Order of two Bloch levels at M in a tetragonal lattice with space group P4₂mc

A particle in the infinite continuum has H = −∇² + V, with

V = 0.2 C₁ − 0.2 C₂ − 0.3 C₃ + 0.2 C₄
C₁ = cos x + cos y
C₂ = cos x cos z − cos y cos z
C₃ = cos x sin z − cos y sin z
C₄ = cos 2z

The coordinates are the phases bᵢ·r of the cell's reciprocal basis, so ∇² = ∂x² + ∂y² + 0.75∂z², with energies in units of ħ²b₁²/2m. Reciprocal vectors G = (h, j, l) have integer entries, and |G|² = h² + j² + 0.75l².

At Bloch vector k = (1/2, 1/2, 0), sector A is even under (x, y, z) → (y, x, z + π), and odd under (−x, y, z). Sector B is even under (−x, y, z) and (−y, −x, z + π). Bound their lowest levels, E_A and E_B, and Δ = E_B − E_A.

Bounds are rounded outwards (lower ones down, upper ones up), and each term in a sum's upper bound is rounded up. Percentages, and bounds on Δ for this V, come from the printed numbers.

Term by term V ≥ −(0.2×2 + 0.2×2 + 0.3×2 + 0.2×1) = −1.6, and subdividing the cell proves V ≥ v = −0.857.

Sector A has symmetrized waves of kinetic energy 0.5, 2.5, 3.25, …, of which five are needed.

function | kinetic energy t | mean square
f₁ = sin(x/2) sin(y/2) | 0.5 | 1/4
f₂ = sin(3x/2) sin(y/2) + sin(x/2) sin(3y/2) | 2.5 | 1/2
f₃ = sin(3x/2) sin(y/2) cos z − sin(x/2) sin(3y/2) cos z | 3.25 | 1/4
f₄ = sin(3x/2) sin(y/2) sin z − sin(x/2) sin(3y/2) sin z | 3.25 | 1/4
f₅ = sin(x/2) sin(y/2) cos 2z | 3.5 | 1/8

C₁f₁ = −f₁ + (1/2) f₂
C₂f₁ = (1/2) f₃
C₃f₁ = (1/2) f₄
C₄f₁ = f₅
Vf₁ = −0.2 f₁ + 0.1 f₂ − 0.1 f₃ − 0.15 f₄ + 0.2 f₅

So f₁ has energy θ = 0.5 − 0.2 = 0.3, and squared couplings (after normalization) w₂ = 0.1²×2 = 0.02, w₃ = 0.1² = 0.01, w₄ = 0.15² = 0.0225 and w₅ = 0.2²/2 = 0.02. Orthogonal to f₁, H ≥ t + v ≥ 2.5 − 0.857 = 1.643. By the Schur complement, any E below 1.643 with Σ w/(t + v − E) ≤ θ − E is a lower bound. At E = 0.261 the sum is 0.02/1.382 + 0.0325/2.132 + 0.02/2.382 ≤ 0.0145 + 0.0153 + 0.0084 = 0.0382, and θ − E = 0.039, so E_A ≥ 0.261. Temple's inequality, with variance Σw = 0.0725 and the second level at least 1.643, gives 0.3 − 0.0725/1.343 ≥ 0.246. V averages −0.1 in f₂, so f₁ + u f₂ has energy (0.3 + 0.4 u + 4.8 u²)/(1 + 2 u²), and u = −0.047 gives E_A ≤ 0.291.

Sector B starts at t = 0.5, 2.5, 3.25, …, of which five are needed.

function | t | mean square
g₁ = cos(x/2) cos(y/2) | 0.5 | 1/4
g₂ = cos(3x/2) cos(y/2) + cos(x/2) cos(3y/2) | 2.5 | 1/2
g₃ = cos(3x/2) cos(y/2) cos z − cos(x/2) cos(3y/2) cos z | 3.25 | 1/4
g₄ = cos(3x/2) cos(y/2) sin z − cos(x/2) cos(3y/2) sin z | 3.25 | 1/4
g₅ = cos(x/2) cos(y/2) cos 2z | 3.5 | 1/8

C₁g₁ = g₁ + (1/2) g₂
C₂g₁ = (1/2) g₃
C₃g₁ = (1/2) g₄
C₄g₁ = g₅
Vg₁ = 0.2 g₁ + 0.1 g₂ − 0.1 g₃ − 0.15 g₄ + 0.2 g₅

Here θ = 0.5 + 0.2 = 0.7, and w₂ = 0.1²×2 = 0.02, w₃ = 0.1² = 0.01, w₄ = 0.15² = 0.0225 and w₅ = 0.2²/2 = 0.02. E must stay below 2.5 − 0.857 = 1.643. At E = 0.651 the sum is 0.02/0.992 + 0.0325/1.742 + 0.02/1.992 ≤ 0.0202 + 0.0187 + 0.0101 = 0.0490, and θ − E = 0.049, so E_B ≥ 0.651. Temple's inequality, with variance Σw = 0.0725, gives 0.7 − 0.0725/0.943 ≥ 0.623. V averages 0.1 in g₂, so g₁ + u g₂ has energy (0.7 + 0.4 u + 5.2 u²)/(1 + 2 u²), and u = −0.052 gives E_B ≤ 0.690.

So far 0.36 ≤ Δ ≤ 0.429, which already puts A lower. Now let P project on a sector's n functions of least kinetic energy, listed above or not. Ritz's upper bound ignores the rest. Schur's lower bound keeps the couplings to them, but lowers V to −0.857 among them. Aronszajn's lowers W = V + 0.857 ≥ 0 to WP(PWP)⁻¹PW, and also bounds the second level, which Temple's inequality needs.

sector | n | Ritz (upper) | Schur | Aronszajn | Temple | (upper − best lower)/splitting | time
A | 1 | 0.300 | 0.261 | 0.263 | 0.247 | 9.4% | 4 ms
A | 4 | 0.2802 | 0.2712 | 0.2714 | 0.2697 | 2.2% | 4 ms
A | 9 | 0.27318 | 0.27307 | 0.27307 | 0.27286 | 0.028% | 4 ms
A | 21 | 0.2730897 | 0.2730875 | 0.2730875 | 0.2730777 | 0.00056% | 5 ms
B | 1 | 0.700 | 0.651 | 0.653 | 0.625 | 12% | 4 ms
B | 4 | 0.676 | 0.665 | 0.665 | 0.664 | 2.8% | 4 ms
B | 9 | 0.66889 | 0.66872 | 0.66872 | 0.66839 | 0.043% | 4 ms
B | 21 | 0.6687472 | 0.6687447 | 0.6687448 | 0.6687332 | 0.00061% | 5 ms

Hence 0.3956551 ≤ Δ ≤ 0.3956597, and A is lower. Among all the levels at this k (uncertified), E_A is band 1 and E_B is band 4.

First-order perturbation theory gives Δ = 0.4. Second order gives 0.3 − 0.02/2 − 0.0325/2.75 − 0.02/3 ≈ 0.2715 for A, which is provably too low, by about 0.40% of |Δ|. For B it gives 0.7 − 0.02/2 − 0.0325/2.75 − 0.02/3 ≈ 0.6715, which is provably too high, by about 0.70% of |Δ|.

By Hellmann–Feynman, ⟨C⟩ is a level's slope in that term's amplitude. The means in the converged states are uncertified, and the last column is proved.

term | mean in f₁ | in state A | in g₁ | in state B | Δ without the term
C₁ | −1 | −1.08 | 1 | 0.88 | [−0.000001, 0.000001]
C₂ | 0 | 0.03 | 0 | 0.04 | [0.396, 0.397]
C₃ | 0 | 0.05 | 0 | 0.07 | [0.398, 0.399]
C₄ | 0 | −0.07 | 0 | −0.07 | [0.395, 0.396]